Cutting a 12-site piece of the triangular lattice into fragments: lower bounds in the Hubbard model

The sites, with one orbital each, lie on a triangular grid:

 1   2
   3   4   5   6   7
         8   9  10
          11      12

The 19 nearest-neighbour bonds are 1–2–…–7, 8–9–10, 1–3, 2–4, 4–8, 5–8, 5–9, 6–9, 6–10, 7–10, 8–11, 9–11 and 10–12. The Hamiltonian is H = −t Σ hᵢⱼ + Σ εᵢnᵢ + U Σ nᵢ↑nᵢ↓, where hᵢⱼ = Σσ (c†ᵢσ cⱼσ + h.c.) hops along a bond. Here t = 1 and U = 3, so energies are in units of t. The site energy εᵢ is −1 on site 5, and 0 elsewhere.

We bound E₀, the lowest energy of this finite lattice model with 11 electrons, using interacting pieces of at most six sites.

Bounds are rounded outwards (lower ones down, upper ones up), unless marked “about”. Gaps and percentages come from the printed numbers.

From above, the best determinant found gives −11.473 and a Lanczos vector of spin 1/2 over 731,808 determinants gives E₀ ≤ −12.606, with a hopping energy of −16.1. For a lower bound, put xᵢ = nᵢ − 1 and qᵢ = xᵢ²/2. Since Σxᵢ = −1, the on-site terms equal 3Σqᵢ − x₅ − 2.5, and any multiple μ(Σxᵢ + 1) can be subtracted. If H is cut into pieces, E₀ is at least the sum of their lowest eigenvalues, each taken over all electron numbers N and spins S (Anderson's bound).

Start with the bonds. Each term is shared equally among those of the 19 pieces that contain it. Here μ = −2.4, which leaves a constant of −0.1. Like pieces share a row.

piece | how many | N, S | energy ≥
−h₁₂ + 1.5q₁ + q₂ + 1.2x₁ + 0.8x₂ | 2 | 2, 0 | −1.492
−h₂₃ + q₂ + q₃ + 0.8(x₂ + x₃) | 1 | 2, 0 | −1.562
−h₂₄ + q₂ + 0.75q₄ + 0.8x₂ + 0.6x₄ | 2 | 2, 0 | −1.617
−h₄₅ + 0.75(q₄ + q₅) + 0.6x₄ + 0.35x₅ | 3 | 2, 0 | −1.671
−h₄₈ + 0.75(q₄ + q₈) + 0.6(x₄ + x₈) | 2 | 2, 0 | −1.660
−h₅₉ + 0.75q₅ + 0.6q₉ + 0.35x₅ + 0.48x₉ | 1 | 2, 0 | −1.694
−h₆₇ + 0.75q₆ + 1.5q₇ + 0.6x₆ + 1.2x₇ | 3 | 2, 0 | −1.565
−h₆₉ + 0.75q₆ + 0.6q₉ + 0.6x₆ + 0.48x₉ | 3 | 2, 0 | −1.694
−h₉,₁₁ + 0.6q₉ + 1.5q₁₁ + 0.48x₉ + 1.2x₁₁ | 1 | 2, 0 | −1.618
−h₁₀,₁₂ + 0.75q₁₀ + 3q₁₂ + 0.6x₁₀ + 2.4x₁₂ | 1 | 1, 1/2 | −1.618

So E₀ ≥ −0.1 − 2×1.492 − 1.562 − 2×1.617 − 3×1.671 − 2×1.660 − 1.694 − 3×1.565 − 3×1.694 − 1.618 − 1.618 = −30.920. The pieces' ground states disagree: ⟨q₁₀⟩ is 0.170 in {10, 12} but 0.209 in {9, 10} (the symmetry-averaged trial state has 0.167). Moving a little of a term to the piece where it contributes the higher energy raises the sum.

The next table tunes the shares, then adds a free-electron piece that spans the whole graph (its minimum is −Σ|one-electron levels|), and then lets overlapping pieces trade terms Sᵢ·Sⱼ, xᵢxⱼ and longer hops that cancel in the sum. Each entry has its own tuned μ. A piece that lies inside a larger one is dropped.

pieces | how many | sites in each | equal | tuned | free piece | trades | gap/hopping energy | seconds
bonds | 19 | 2 | −30.91 | −30.60 | −17.10 | −17.10 | 28% | 1.3
stars (a site and its neighbours) | 7 | 4–6 | −15.18 | −13.80 | −13.77 | −13.46 | 5.3% | 10
connected triples | 33 | 3 | −22.09 | −17.45 | −15.38 | −15.27 | 17% | 9.9
connected sets of four | 56 | 4 | −21.09 | −14.65 | −14.41 | −14.13 | 9.5% | 73

For the stars, the three steps remove 54%, 1% and 12% of the equal shares' gap. Without the free piece, the tuned bonds do worse than simply dropping U, which gives about −18.84.

Here is a whole certificate on the stars, with the shares from the column “tuned” rounded. Here μ = −0.12, which leaves a constant of −2.38. A piece's slack is its mean in the trial state less its bound.

piece | copies | N, S | energy ≥ | slack
−(h₁₂ + h₁₃) − 0.92h₂₃ − 0.81(h₂₄ + h₃₄) + 3q₁ + 2.77(q₂ + q₃) + 0.77q₄ + 0.12x₁ − 0.03(x₂ + x₃) − 0.23x₄ | 1 | 4, 0 | −2.570 | 0.133
−0.08h₂₃ − 0.19(h₂₄ + h₃₄) − 0.26h₄₅ − 0.24h₄₈ − 0.03h₅₈ + 0.23(q₂ + q₃) + 0.99q₄ + 0.09q₅ + 0.07q₈ + 0.15(x₂ + x₃) + 0.1x₄ − 0.05x₅ − 0.01x₈ | 1 | 4, 1 | −0.766 | 0.139
−0.57h₄₅ − 0.27(h₄₈ + h₈₉) − 0.51h₅₆ − 0.44h₅₈ − 0.28h₅₉ − 0.15h₆₉ + 0.68q₄ + 1.93q₅ + 0.56q₆ + 0.5q₈ + 0.17q₉ + 0.09x₄ − 0.68x₅ + 0.16x₆ + 0.02x₈ + 0.04x₉ | 1 | 5, 1/2 | −1.614 | 0.250
−0.17h₄₅ − 0.49h₄₈ − 0.4(h₅₈ + h₉,₁₁) − 0.36h₅₉ − 0.35h₈₉ − 0.69h₈,₁₁ + 0.56q₄ + 0.39q₅ + 1.91q₈ + 0.71q₉ + 1.65q₁₁ + 0.16x₄ − 0.12x₅ + 0.18x₈ + 0.04x₉ + 0.21x₁₁ | 1 | 5, 1/2 | −1.693 | 0.145
−0.45h₅₆ − 0.12h₅₉ − 0.56h₆₇ − 0.34h₆₉ − 0.35h₆,₁₀ − 0.16h₇,₁₀ − 0.18h₉,₁₀ + 0.42q₅ + 1.63q₆ + 1.25q₇ + 0.24q₉ + 0.33q₁₀ + 0.01x₅ + 0.02x₆ + 0.07x₇ − 0.05x₉ | 1 | 5, 1/2 | −1.285 | 0.234
−0.04h₅₆ − 0.13h₅₈ − 0.24h₅₉ − 0.22h₆₉ + 0.04h₆,₁₀ − 0.38h₈₉ − 0.31h₈,₁₁ − 0.21h₉,₁₀ − 0.6h₉,₁₁ + 0.17q₅ + 0.1q₆ + 0.52q₈ + 1.91q₉ + 0.05q₁₀ + 1.35q₁₁ − 0.04x₅ + 0.02x₆ − 0.07x₈ + 0.14x₉ + 0.05x₁₀ − 0.09x₁₁ | 1 | 6, 1 | −1.165 | 0.146
−0.44h₆₇ − 0.29h₆₉ − 0.69h₆,₁₀ − 0.84h₇,₁₀ − 0.61h₉,₁₀ − h₁₀,₁₂ + 0.71q₆ + 1.75q₇ − 0.03q₉ + 2.62q₁₀ + 3q₁₂ − 0.08x₆ + 0.05x₇ − 0.05x₉ + 0.07x₁₀ + 0.12x₁₂ | 1 | 4, 1 | −2.344 | 0.164

So E₀ ≥ −2.38 − 2.570 − 0.766 − 1.614 − 1.693 − 1.285 − 1.165 − 2.344 = −13.817. The slacks add up to 1.211, which is this certificate's gap, and 21% of that lies in the piece on {4, 5, 6, 8, 9}. The best entry in the table of all the cuts gives −13.46 ≤ E₀ ≤ −12.606.